Rydberg blockade on a king's graph with vacancies (12 atoms), at detuning Δ = 0

12 atoms sit on a square grid of spacing 1 (dots are empty):
  1  2  .  3  4
  5  6  7  .  .
  8  9 10 11 12
A radius of 1.6 blockades 22 pairs: 1–2, 1–5, 1–6, 2–5, 2–6, 2–7, 3–4, 3–7, 5–6, 5–8, 5–9, 6–7, 6–8, 6–9, 6–10, 7–9, 7–10, 7–11, 8–9, 9–10, 10–11, 11–12. No such pair may be doubly excited. In units of half the Rabi frequency, H = −Σ σˣᵢ − Δk on the allowed configurations, where k counts excited atoms and Δ = 0. Bound the lowest energy E₀.

Bounds, including those on Hψ/ψ, ⟨k⟩ and the cliques' levels, are rounded outwards (lower ones down, upper ones up). Widths come from the printed bounds.

Keeping the blockade only inside the cliques {1,2}, {3,4}, {5,6,8,9}, {7,10,11}, {12} enlarges the space, which can only lower the energy. Each clique is then a superatom whose drive grows as √size, with lowest level −√4 = −2, −√3 > −1.733, −√2 > −1.415 and −√1 = −1, so E₀ ≥ −2 − 1.733 − 2×1.415 − 1 = −7.563.

Off-diagonal elements are ≤ 0, so E₀ ≥ min Hψ/ψ for any ψ > 0 (Barta). The N(k) configurations with k excitations leave at most F(k) atoms free to be excited. Take ψ = 0.62ᵏ. Then Hψ/ψ (last column) is lowest for an excited set that leaves the most free:
k | N | such a set | its free atoms | F | −k/0.62 − 0.62F ≥
0 | 1 | {} | {1…12} | 12 | −7.44
1 | 12 | {4} | {1,2,5…12} | 10 | −7.82
2 | 44 | {4,12} | {1,2,5…10} | 8 | −8.19
3 | 64 | {1,4,8} | {7,10,11,12} | 4 | −7.32
4 | 35 | {1,4,8,12} | {7,10} | 2 | −7.7
5 | 5 | {1,3,8,10,12} | {} | 0 | −8.07
So this ψ gives E₀ ≥ −8.19. From above, ψ = 0.6ᵏ weights the rows by N×0.36ᵏ ≈ 1, 4.32, 5.70, 2.99, 0.588, 0.0302. The unrounded weights give ⟨k⟩ ≥ 1.858, so E₀ ≤ −(2/0.6)⟨k⟩ ≤ −6.19.

Now let ψ be any function of k. Barta gives E₀ ≥ −7.76 if every ratio r(k) = ψ(k+1)/ψ(k) has F(k)r(k) ≤ 7.76 − k/r(k−1). Rounding each down:
  r(0) = 7.76/12 → 0.6466
  r(1) = (7.76 − 1/0.6466)/10 → 0.6213
  r(2) = (7.76 − 2/0.6213)/8 → 0.5676
  r(3) = (7.76 − 3/0.5676)/4 → 0.6186
  r(4) = (7.76 − 4/0.6186)/2 → 0.6468
and finally 7.76 − 5/0.6468 ≈ 0.030 ≥ 0. This is a tridiagonal eigenproblem with squared off-diagonals (k+1)F(k) = 12, 20, 24, 16, 10. Rayleigh's upper bound replaces F(k) by its mean (k+1)N(k+1)/N(k), giving 12, 2²×44/12 ≈ 14.7, 3²×64/44 ≈ 13.1, 4²×35/64 ≈ 8.75, 5²×5/35 ≈ 3.57.

Or each excited atom brings its own factor:
atoms | neighbours | factor | true occupation ≈
4 | 4: {3} | 0.71 | 0.29
12 | 12: {11} | 0.85 | 0.38
3 | 3: {4,7} | 0.71 | 0.20
1 | 1: {2,5,6} | 0.64 | 0.23
8 | 8: {5,6,9} | 0.78 | 0.30
11 | 11: {7,10,12} | 0.52 | 0.09
2 | 2: {1,5,6,7} | 0.64 | 0.16
10 | 10: {6,7,9,11} | 0.6 | 0.23
5 | 5: {1,2,6,8,9} | 0.35 | 0.05
9 | 9: {5,6,7,8,10} | 0.45 | 0.08
7 | 7: {2,3,6,9,10,11} | 0.6 | 0.06
6 | 6: {1,2,5,7,8,9,10} | 0.26 | 0.02
Of the 161 configurations, none is worse than the first of these three:
  {6,11} excited, {3,4} free: −1/0.26 − 1/0.52 − 2×0.71 ≥ −7.190
  {4,6,11} excited, none free: −1/0.71 − 1/0.26 − 1/0.52 ≥ −7.178
  {3,6,11} excited, none free: −1/0.71 − 1/0.26 − 1/0.52 ≥ −7.178
So E₀ ≥ −7.190, against −8.19 with one factor.

Barta's and Rayleigh's bounds, each optimized separately, with parameters counted after symmetry and widths relative to the 6.461 that driving provably gains:
  ψ(k), from the two tridiagonal eigenvalues (5 parameters): [−7.7592, −6.2204], 24%
  a factor per excited atom (12 parameters): [−7.1087, −6.4448], 10%
  × a function of k (16 parameters): [−6.8573, −6.4491], 6.3%
  × a factor per free atom (24 parameters): [−6.5364, −6.4601], 1.2%
  × pair factors at distance 2 in the blockade graph (40 parameters): [−6.5062, −6.4605], 0.71%
  eigenvector (all 161 configurations): [−6.4611, −6.4610]

Eigenvectors also give E₀ ≥ −5.9678 at Δ = −0.25 and −7.0156 at 0.25. By concavity in Δ, the ground state's ⟨k⟩ lies between 4(6.461 − 5.9678) = 1.9728 and 4(7.0156 − 6.461) = 2.2184.